Free energy of a mixed-spin Heisenberg cluster of six sites

Quantum spins a, b, c, d, f of size 3/2 and e of size 1/2 have H = ΣJ S·S′ = a·e + b·e + c·e + d·e + e·f − (a·f + b·d + c·d). With ħ and Boltzmann's constant 1, bound F = −T ln Z at T = 2.

Bounds are rounded outwards (lower ones down, upper ones up), and the gaps between them come from the printed numbers.

There are 4⁵ × 2 = 2048 states. With X = S(S + 1) = 15/4 and 3/4, the means mₙ of Hⁿ over them are m₁ = 0, m₂ = ΣJ²XX′/3 = (5×(3/4)×(15/4) + 3×(15/4)²)/3 = 75/4 and, with three triangles, aef, bde and cde, m₃ = (2/3)ΣΠ(JX) − ΣJ³XX′/6 = (2/3)(−3×675/64) − (−225/8)/6 = −525/32. Exact integer traces give the next ones as 30255/32, −272775/128, 1103295/16, −126784875/512.

Adding angular momenta, e·(a + b + c + d + f) ≥ −17/4, −a·f ≥ −9/4 and −d·(b + c) ≥ −9/2, so H ≥ −11. Likewise e·(a + b + c + d + f) ≤ 15/4, −a·f ≤ 15/4 and −d·(b + c) ≤ 6, so H ≤ 27/2.

Z/2048 is the mean over the spectrum of φ(x) = exp(−(1/2)x), whose derivatives alternate in sign. A Gauss, Radau or Lobatto rule replaces the spectrum by a few weighted nodes with the same first K moments. It fixes none, one or both of those two ends as nodes, and the others are the roots of an orthogonal polynomial. By Hermite's remainder it overestimates Z if it has a node at −11, and otherwise underestimates it.
K = 2: Radau gives (75/559) φ(−11) + (484/559) φ(75/44) ≈ 32.83 + 0.37, so F ≥ −22.255.
   Radau gives (243/268) φ(−25/18) + (25/268) φ(27/2) ≈ 1.816 + 0.0001, so F ≤ −16.442.
K = 3: Lobatto gives 0.090013 φ(−11) + 0.8680 φ(675/1384) + 0.04199 φ(27/2) ≈ 22.03 + 0.68 + 5×10⁻⁵, so F ≥ −21.495.
   Gauss, from the roots of 8x² + 7x − 150, gives 0.449738 φ((−7 − √4849)/16) + 0.550262 φ((−7 + √4849)/16) ≈ 4.9320 + 0.0777, so F ≤ −18.471.
K = 4: Radau, from the roots of 39520x² − 110488x − 493725, gives 0.04493 φ(−11) + 0.58814 φ(−2.4031) + 0.3669 φ(5.199) ≈ 10.994 + 1.956 + 0.027, so F ≥ −20.376.
   Radau, from the roots of 74800x² + 243488x − 1155225, gives 0.32873 φ(−5.8812) + 0.6556 φ(2.626) + 0.01569 φ(27/2) ≈ 6.222 + 0.176 + 2×10⁻⁵, so F ≤ −18.961.
K = 5: Lobatto, from the roots of x² − 0.6687x − 13.53, gives 0.03534 φ(−11) + 0.4827 φ(−3.359) + 0.4747 φ(4.028) + 0.007277 φ(27/2) ≈ 8.65 + 2.59 + 0.06 + 9×10⁻⁶, so F ≥ −20.099.
   Gauss, from the roots of x³ + 1.7188x² − 48.921x − 15.822, gives 0.15906 φ(−7.7602) + 0.6159 φ(−0.3205) + 0.2250 φ(6.362) ≈ 7.703 + 0.723 + 0.009, so F ≤ −19.514.
K = 6: Radau, from the roots of x³ − 3.4158x² − 34.566x + 48.326, gives 0.02442 φ(−11) + 0.28415 φ(−5.1394) + 0.5517 φ(1.295) + 0.1397 φ(7.260) ≈ 5.975 + 3.712 + 0.289 + 0.004, so F ≥ −19.851.
   Radau, from the roots of x³ + 4.5023x² − 39.860x − 58.810, gives 0.11735 φ(−8.4103) + 0.5578 φ(−1.334) + 0.3214 φ(5.242) + 0.003428 φ(27/2) ≈ 7.866 + 1.087 + 0.023 + 4×10⁻⁶, so F ≤ −19.638.

Twenty traces took 2 s. Gaps are relative to −T ln 2048 − F, which is 4.51 at the last row's midpoint, and some odd K are skipped.
K | F ≥ | F ≤ | gap
6 | −19.851 | −19.638 | 4.7%
7 | −19.803 | −19.735 | 1.5%
8 | −19.773 | −19.752 | 0.47%
9 | −19.7672 | −19.7619 | 0.12%
10 | −19.7646 | −19.7633 | 0.029%
12 | −19.764143 | −19.764085 | 0.0013%
14 | −19.7641235 | −19.7641215 | 4.4×10⁻⁵%
For the lower bound at K = 6, the bond-by-bond floor −13 gives −19.985.

The susceptibility has χT = tr M²e^(−H/T)/Z, with M = ΣSᶻ. The same rules bound that trace, on the spectrum weighted by M², and it is divided by the opposite bound on Z. The mean of M² over all states is ΣX/3 = 13/2, that of M²H is (2/9)ΣJXX′ = −25/4, and higher powers of H give 2075/16, −31915/64, 122945/16, −12401755/256. With K = 12:
T | F ≥ | F ≤ | χT ≥ | χT ≤
8 | −62.201 | −62.200 | 7.356 | 7.357
4 | −32.914 | −32.913 | 8.405 | 8.406
2 | −19.765 | −19.764 | 10.805 | 10.806
1 | −14.578 | −14.568 | 14.02 | 14.21
1/2 | −12.59 | −12.48 | 14.25 | 20.00